Testing the harmonic approximation for a well between two plateaus

(a) A particle on the line has H = −d²/dx² + V with V = tanh³x + 36 tanh²x (ħ²/2m = 1). E₀ is its lowest energy. Let C be the estimate of E₀ from the harmonic approximation at the minimum of V. Prove or refute the claim E₀ ≥ C.
(b) As in (a), with V = 9 tanh³x + 36 tanh²x.

Bounds are rounded outwards (lower ones down, upper ones up). Gaps and percentages come from the rounded numbers as printed.

(a) Put t = tanh x ∈ (−1, 1), so that t′ = 1 − t² and V = t³ + 36t², which tends to 35 on the left and 37 on the right.

V has its least value 0 at t = 0, where its second derivative in x is 72. So C = 6.

Take ψ = φ = sech⁶x, so that ψ′/φ = −6t. Averaging over the normalized φ², (n + 12)⟨tⁿ⁺¹⟩ = n⟨tⁿ⁻¹⟩, so ⟨t²⟩ = 1/13 and ⟨t³⟩ = 0. Then
  kinetic = ⟨36t²⟩ = 36/13
  potential = ⟨t³ + 36t²⟩ = 36/13
and E₀ ≤ 36/13 + 36/13 = 72/13 < 5.539. That is less than C, so the claim is false.

A valid lower bound. For real W(x), integrating ‖ψ′ + Wψ‖² by parts gives H = A†A + U, with A = d/dx + W and U = V + W′ − W². As A†A ≥ 0, E₀ ≥ inf U, and a number lies under U if the difference can be written with no negative term. With W = bt³ + at, U = −b²t⁶ − (2ab + 3b)t⁴ + t³ + (−a² − a + 3b + 36)t² + a, and inf U is largest near a = 5.48 and b = −0.0773. For W = 137t/25 − 2t³/25,
  W′ = 6t⁴/25 − 143t²/25 + 137/25 and W² = 4t⁶/625 − 548t⁴/625 + 18769t²/625
  U = −4t⁶/625 + 698t⁴/625 + t³ + 156t²/625 + 137/25
  U − 137/25 = −4t⁶/625 + 698t⁴/625 + t³ + 156t²/625 = t²(t + 1/2)²[(t + 1)(8/625 − 4t/625) + 616/625] + 71t⁴/625 ≥ 0
so E₀ ≥ 137/25 = 5.48.

So 5.480 ≤ E₀ ≤ 5.539, a gap of 1.1% of the zero-point energy. Numerically (uncertified) E₀ ≈ 5.5203. On the same scale the lower bound misses it by 0.73%, and the upper by 0.34%. C = 6 lies above the numerical E₀ by 8.7% of that scale.

(b) Put t = tanh x ∈ (−1, 1), so that t′ = 1 − t² and V = 9t³ + 36t², which tends to 27 on the left and 45 on the right.

V has its least value 0 at t = 0, where its second derivative in x is 72. So C = 6.

Take ψ = φ = sech⁶x, so that ψ′/φ = −6t. Averaging over the normalized φ², (n + 12)⟨tⁿ⁺¹⟩ = n⟨tⁿ⁻¹⟩, so ⟨t²⟩ = 1/13 and ⟨t³⟩ = 0. Then
  kinetic = ⟨36t²⟩ = 36/13
  potential = ⟨9t³ + 36t²⟩ = 36/13
and E₀ ≤ 36/13 + 36/13 = 72/13 < 5.539. That is less than C, so the claim is false.

A valid lower bound. With W = kt² + bt + a, U = −k²t⁴ + (−2bk − 2k + 9)t³ + (−2ak − b² − b + 36)t² + (2k − 2ab)t + b − a², and inf U is largest near a = 0.126, b = 5.47 and k = 0.697. For W = 7t²/10 + 273t/50 + 1/8,
  W′ = −7t³/5 − 273t²/50 + 7t/5 + 273/50 and W² = 49t⁴/100 + 1911t³/250 + 149933t²/5000 + 273t/200 + 1/64
  U = −49t⁴/100 − 11t³/250 + 2767t²/5000 + 7t/200 + 8711/1600
  U − 136/25 = (t + 1/30)²[(1 − t)(49t/100 + 188/375) + 1601/30000] + (2819/750000 − 166t/84375) ≥ 0
so E₀ ≥ 136/25 = 5.44.

So 5.440 ≤ E₀ ≤ 5.539, a gap of 1.8% of the zero-point energy. Numerically (uncertified) E₀ ≈ 5.4816. On the same scale the lower bound misses it by 0.76%, and the upper by 1.0%. C = 6 lies above the numerical E₀ by 9.5% of that scale.